Six quantum particles joined as a network of 8 bonds: bounds from springs

Six distinguishable particles of mass 1 move in the two-dimensional continuum at zero total momentum. They are bonded along 12, 13, 15, 24, 26, 34, 36, 46, and H = Σpᵢ²/2mᵢ + Σ_bonds v(r), with ħ = 1. Bound the ground-state energy E for v = √r and v = r⁶.

Bounds are rounded outwards (lower ones down, upper ones up), and the constants in their formulas in the safe direction; error margins can move even an exact value by one in its last digit. Percentages come from the printed numbers.

If the kinetic energy is at least Σap², with each p conjugate to its bond, then E is at least the sum of the lowest levels e(a) of ap² + v. The naive split divides each particle's 1/2m equally among its bonds. Any springs kr²/2 on the bonds give a split that wastes nothing: if their ground state has ⟨r²⟩ = D on a bond, then a = kD²/2 and p = Σₗ⟨rₗ·r⟩pₗ/⟨r²⟩ (optimized Hall–Post). In the tables D, a and e are rounded down in turn, and sums count each bond of a row. For k = 1 the normal modes' z = ω² solve (z − 3)²(z − 4)(z² − 6z + 4) = 0, and are 0.764, 3, 3, 4, 5.24, so Σω = ΣD ≈ 8.63.
bonds | naive a | D | a
12, 13 | 1/6 + 1/6 = 1/3 | 1.094335 | 0.598784
15 | 1/6 + 1/2 = 2/3 | 1.325275 | 0.878176
24, 26, 34, 36 | 1/6 + 1/6 = 1/3 | 1.028107 | 0.528502
46 | 1/6 + 1/6 = 1/3 | 0.999999 | 0.499999

For v = √r, scaling gives e(a) ≥ 1.51575 a^(1/5). The best springs obey k ∝ 1/D^(3/4), solved by iteration (0.04 s) and rounded.
bond | naive e | e at k = 1 | tuned k | D | a | e
12 (×2) | 1.216 | 1.36798 | 0.91 | 1.144617 | 0.596117 | 1.36676
15 | 1.397 | 1.47687 | 0.73 | 1.539527 | 0.865102 | 1.47245
24 (×4) | 1.216 | 1.33424 | 0.97 | 1.045506 | 0.530145 | 1.33507
46 | 1.216 | 1.31953 | 1 | 1.007585 | 0.507613 | 1.32353
Summing over bonds gives E ≥ 9.909 (naive), 10.86932 (k = 1) and 10.86978 (tuned k). Parabolas α + 0.327 kr²/2 that touch v lie above it, so envelope theory gives Σα + Σω ≤ 7.099 + 8.272 × √0.327, and E ≤ 11.830. A Gaussian with variances sD has ⟨H⟩ ≤ 2.0679/s + 8.8703 s^(1/4), so E ≤ 10.934 at s = 0.946. Write it as exp(−ρ²/4s). Any function of this hyperradius ρ sees at most −0.82716∇² + 5.0841 √ρ in 10 dimensions, the operator that reproduces those terms, so E ≤ 10.917. A sum of 50 Gaussians reaches 10.893 (13 s).
Thus 10.86978 ≤ E ≤ 10.893. Relative to the best upper bound, the three splits fall short by 9.0%, 0.22% and 0.21%, and the envelope misses by 8.6%. Tuning the springs closes 2% of the gap left at k = 1.

For v = r⁶, scaling gives e(a) ≥ 2.60938 a^(3/4). The best springs obey k ∝ D², solved by iteration (0.05 s) and rounded.
bond | naive e | e at k = 1 | tuned k | D | a | e
12 (×2) | 1.144 | 1.7761 | 0.82 | 1.21129 | 0.60156 | 1.7823
15 | 1.925 | 2.3671 | 1 | 1.33379 | 0.88949 | 2.3899
24 (×4) | 1.144 | 1.6174 | 0.77 | 1.17039 | 0.52737 | 1.6148
46 | 1.144 | 1.5515 | 0.74 | 1.15087 | 0.49006 | 1.5283
Summing over bonds gives E ≥ 9.933 (naive), 13.9404 (k = 1) and 13.9420 (tuned k). Parabolas α + 3.27 kr²/2 that touch v lie below it, so envelope theory gives Σα + Σω ≥ −4.687 + 7.776 × √3.27, and E ≥ 9.374. A Gaussian with variances sD has ⟨H⟩ ≤ 1.9442/s + 665.51 s³, so E ≤ 14.675 at s = 0.177. Functions of its hyperradius see at most −0.77768∇² + 0.39614 ρ⁶ in 10 dimensions, so E ≤ 14.390. A sum of 50 Gaussians reaches 14.156 (2.1 s).
Thus 13.9420 ≤ E ≤ 14.156. Relative to the best upper bound, the three splits fall short by 30%, 1.5% and 1.5%, and the envelope misses by 34%. Tuning the springs closes under 1% of the gap left at k = 1.